Order of two Bloch levels at Γ in a rectangular lattice with plane group p2mg

A particle in the infinite continuum has H = −∇² + V, with

V = 0.5 C₁ − 0.5 C₂
C₁ = sin x sin y
C₂ = cos 2x cos y

The coordinates are the phases bᵢ·r of the cell's reciprocal basis, so ∇² = ∂x² + 2∂y², with energies in units of ħ²b₁²/2m. Reciprocal vectors G = (h, j) have integer entries, and |G|² = h² + 2j².

At Bloch vector k = (0, 0), sector A is even under (x, y) → (−x + π, y), and odd under (x + π, −y). Sector B is odd under (−x + π, y) and (x + π, −y). Bound their lowest levels, E_A and E_B, and Δ = E_B − E_A.

Bounds are rounded outwards (lower ones down, upper ones up). Percentages, and bounds on Δ for this V, come from the printed numbers.

Term by term V ≥ −(0.5×1 + 0.5×1) = −1, and subdividing the cell proves V ≥ v = −0.708.

Sector A has symmetrized waves of kinetic energy 1, 2, 3, …, of which seven are needed.

function | kinetic energy t | mean square
f₁ = sin x | 1 | 1/2
f₂ = sin y | 2 | 1/2
f₃ = sin x cos y | 3 | 1/4
f₄ = cos 2x sin y | 6 | 1/4
f₅ = sin x cos 2y | 9 | 1/4
f₆ = sin 3x cos y | 11 | 1/4
f₇ = cos 2x sin 2y | 12 | 1/4

C₁f₁ = (1/2) f₂ − (1/2) f₄
C₂f₁ = −(1/2) f₃ + (1/2) f₆
Vf₁ = 0.25 f₂ + 0.25 f₃ − 0.25 f₄ − 0.25 f₆
C₁f₂ = (1/2) f₁ − (1/2) f₅
C₂f₂ = (1/2) f₇
Vf₂ = 0.25 f₁ − 0.25 f₅ − 0.25 f₇

So f₁ has energy θ = 1, and squared couplings (after normalization) w₂ = 0.25² = 0.0625, w₃ = 0.25²/2 = 0.03125, w₄ = 0.25²/2 = 0.03125 and w₆ = 0.25²/2 = 0.03125. Orthogonal to f₁ and f₂, H ≥ t + v ≥ 3 − 0.708 = 2.292. So E = 0.909 is a lower bound if the Schur complement of H − E on f₁ and f₂ is nonnegative. Each other function lowers that by at most the product of its couplings over t + v − E, which leaves 1/2 × [[a, b], [b, c]], with
a = 0.091 − 0.03125/1.383 − 0.03125/4.383 − 0.03125/9.383 ≥ 0.0579
c = 1.091 − 0.03125/7.383 − 0.03125/10.383 ≥ 1.0837
b = 0.25
As a > 0 and ac ≥ b², E_A ≥ 0.909. From above, f₁ + u f₂ has energy (1 + 0.5 u + 2 u²)/(1 + u²), and u = −0.24 gives E_A ≤ 0.941.

Sector B starts at t = 1, 3, 6, …, of which eight are needed.

function | t | mean square
g₁ = cos x | 1 | 1/2
g₂ = cos x cos y | 3 | 1/4
g₃ = sin 2x sin y | 6 | 1/4
g₄ = cos 3x | 9 | 1/2
g₅ = cos x cos 2y | 9 | 1/4
g₆ = cos 3x cos y | 11 | 1/4
g₇ = sin 2x sin 2y | 12 | 1/4
g₈ = cos 3x cos 2y | 17 | 1/4

C₁g₁ = (1/2) g₃
C₂g₁ = (1/2) g₂ + (1/2) g₆
Vg₁ = −0.25 g₂ + 0.25 g₃ − 0.25 g₆
C₁g₂ = (1/4) g₇
C₂g₂ = (1/4) g₁ + (1/4) g₄ + (1/4) g₅ + (1/4) g₈
Vg₂ = −0.125 g₁ − 0.125 g₄ − 0.125 g₅ + 0.125 g₇ − 0.125 g₈

Here θ = 1, and w₂ = 0.25²/2 = 0.03125, w₃ = 0.25²/2 = 0.03125 and w₆ = 0.25²/2 = 0.03125. Keeping g₁ and g₂, with E = 0.9739 below 6 − 0.708:
a = 0.0261 − 0.03125/4.3181 − 0.03125/9.3181 ≥ 0.0155
c = 1.01305 − 0.0234375/7.3181 − 0.0078125/10.3181 − 0.0078125/15.3181 ≥ 1.00858
b = −0.125
As a > 0 and ac ≥ b², E_B ≥ 0.9739. From above, g₁ + u g₂ has energy (1 − 0.25 u + 1.5 u²)/(1 + 0.5 u²), and u = 0.12 gives E_B ≤ 0.9846.

So far 0.0329 ≤ Δ ≤ 0.0756, which already puts A lower. Now let P project on a sector's n functions of least kinetic energy, listed above or not. Ritz's upper bound ignores the rest. Schur's lower bound keeps the couplings to them, but lowers V to −0.708 among them. Aronszajn's lowers W = V + 0.708 ≥ 0 to WP(PWP)⁻¹PW, and also bounds the second level, which Temple's inequality needs.

sector | n | Ritz (upper) | Schur | Aronszajn | Temple | (upper − best lower)/splitting | time
A | 1 | 1.00 | 0.83 | 0.85 | 0.67 | 260% | 3 ms
A | 3 | 0.927 | 0.916 | 0.916 | 0.870 | 19% | 3 ms
A | 7 | 0.9207 | 0.9172 | 0.9173 | 0.8924 | 5.9% | 3 ms
A | 16 | 0.91749375 | 0.91749352 | 0.91749352 | 0.91748805 | 0.00040% | 3 ms
B | 1 | 1.000 | 0.965 | 0.967 | 0.930 | 57% | 3 ms
B | 3 | 0.9784 | 0.9749 | 0.9749 | 0.9627 | 6.1% | 3 ms
B | 7 | 0.975203 | 0.975185 | 0.975185 | 0.975059 | 0.031% | 3 ms
B | 17 | 0.97518591 | 0.97518589 | 0.97518589 | 0.97518586 | 3.5×10⁻⁵% | 3 ms

Hence 0.05769214 ≤ Δ ≤ 0.05769239, and A is lower. Among all the levels at this k (uncertified), E_A is band 2 and E_B is band 3.

First-order perturbation theory gives Δ = 0, missing the splitting. Second order gives 1 − 0.0625/1 − 0.03125/2 − 0.03125/5 − 0.03125/10 ≈ 0.91250 for A, which is provably too low, by about 8.7% of |Δ|. For B it gives 1 − 0.03125/2 − 0.03125/5 − 0.03125/10 ≈ 0.97500, which is provably too low, by about 0.32% of |Δ|.

By Hellmann–Feynman, ⟨C⟩ is a level's slope in that term's amplitude. Every term has mean 0 in f₁ and g₁. The means in the converged states are uncertified, and the last column is proved.

term | mean in state A | in state B | Δ without the term
C₁ | −0.24 | −0.02 | [−0.000001, 0.000001]
C₂ | 0.07 | 0.07 | [0.0588, 0.0589]